Local energies for Rydberg atoms with blockade on a star with three arms

The bonds ⟨ij⟩ are 1–2, 1–3, 1–4. Each atom is 0 or 1 (excited, at energy δ), and bonded atoms are never both excited. Each allowed flip has amplitude −g. Enclose the lowest eigenvalue E₀ for
  (a) g = 1; δ = 0
  (b) g = 1; δ = 1

Bounds are rounded outwards (lower ones down, upper ones up). Percentages come from the rounded numbers as printed.

(a) No off-diagonal element is positive, so by Perron–Frobenius some ground state is nonnegative and has every symmetry. Up to the site permutations (2 3 4) and (2 3), the amplitudes (with their weights) are ψ₁ on 0000 (1), ψ₂ on 1000 (1), ψ₃ on 0100 (3), ψ₄ on 0110 (3), ψ₅ on 0111 (1). The weight w counts the configurations that share an amplitude. H is symmetric for the squared norm Σ wψ², and ⟨H⟩ = Σ wψ(Hψ)/Σ wψ². On the amplitudes, H acts as
  (Hψ)₁ = −ψ₂ − 3ψ₃
  (Hψ)₂ = −ψ₁
  (Hψ)₃ = −ψ₁ − 2ψ₄
  (Hψ)₄ = −2ψ₃ − ψ₅
  (Hψ)₅ = −3ψ₄
The row sums are −4, −1, −3, −3, −3, so E₀ ≥ −4 (Gershgorin).

For any positive ψ, the lowest level is a weighted average of the entry-by-entry ratios Hψ/ψ, as the overlap of ψ with that nonnegative ground state shows. So the least ratio is a lower bound (Barta), while ⟨H⟩ is an upper bound. ψ = (6, 2, 5, 5, 5) gives Hψ = (−17, −6, −16, −15, −15), with ratios of about −2.83, −3, −3.2, −3, −3. The least gives E₀ ≥ −16/5 = −3.2, and ⟨H⟩ = (−102 − 12 − 240 − 225 − 75)/(36 + 4 + 75 + 75 + 25) = −654/215 ≤ −3.0418.

ψ = (12, 4, 11, 11, 11) gives Hψ = (−37, −12, −34, −33, −33), with ratios of about −3.08, −3, −3.09, −3, −3. The least gives E₀ ≥ −34/11 ≥ −3.0910, and ⟨H⟩ = (−444 − 48 − 1122 − 1089 − 363)/(144 + 16 + 363 + 363 + 121) = −3066/1007 ≤ −3.0446.

ψ = (73, 24, 66, 64, 63) gives Hψ = (−222, −73, −201, −195, −192), with ratios of about −3.04, −3.04, −3.05, −3.05, −3.05. The least gives E₀ ≥ −64/21 ≥ −3.0477, and ⟨H⟩ = (−16206 − 1752 − 39798 − 37440 − 12096)/(5329 + 576 + 13068 + 12288 + 3969) ≤ −3.0454.

Hence −3.0477 ≤ E₀ ≤ −3.0454, a gap of 0.076% of the trial energy's depth below the best unsymmetrized configuration (at 0). Numerically (uncertified) E₀ ≈ −3.04547, so the lower bound has 97% of the slack.

(b) Now
  (Hψ)₁ = −ψ₂ − 3ψ₃
  (Hψ)₂ = −ψ₁ + ψ₂
  (Hψ)₃ = −ψ₁ + ψ₃ − 2ψ₄
  (Hψ)₄ = −2ψ₃ + 2ψ₄ − ψ₅
  (Hψ)₅ = −3ψ₄ + 3ψ₅
The row sums are −4, 0, −2, −1, 0, so E₀ ≥ −4.

ψ = (5, 2, 3, 2, 2) gives Hψ = (−11, −3, −6, −4, 0), with ratios −2.2, −1.5, −2, −2, 0. The least gives E₀ ≥ −11/5 = −2.2, and ⟨H⟩ = (−55 − 6 − 54 − 24)/(25 + 4 + 27 + 12 + 4) = −139/72 ≤ −1.9305.

ψ = (9, 3, 5, 3, 2) gives Hψ = (−18, −6, −10, −6, −3), with ratios −2, −2, −2, −2, −1.5. The least gives E₀ ≥ −2, and ⟨H⟩ = (−162 − 18 − 150 − 54 − 6)/(81 + 9 + 75 + 27 + 4) = −195/98 ≤ −1.9897.

Hence −2 ≤ E₀ ≤ −1.9897, a gap of 0.52% of the trial energy's depth below the best unsymmetrized configuration (at 0). Numerically E₀ ≈ −1.9909, so the lower bound has 88% of the slack.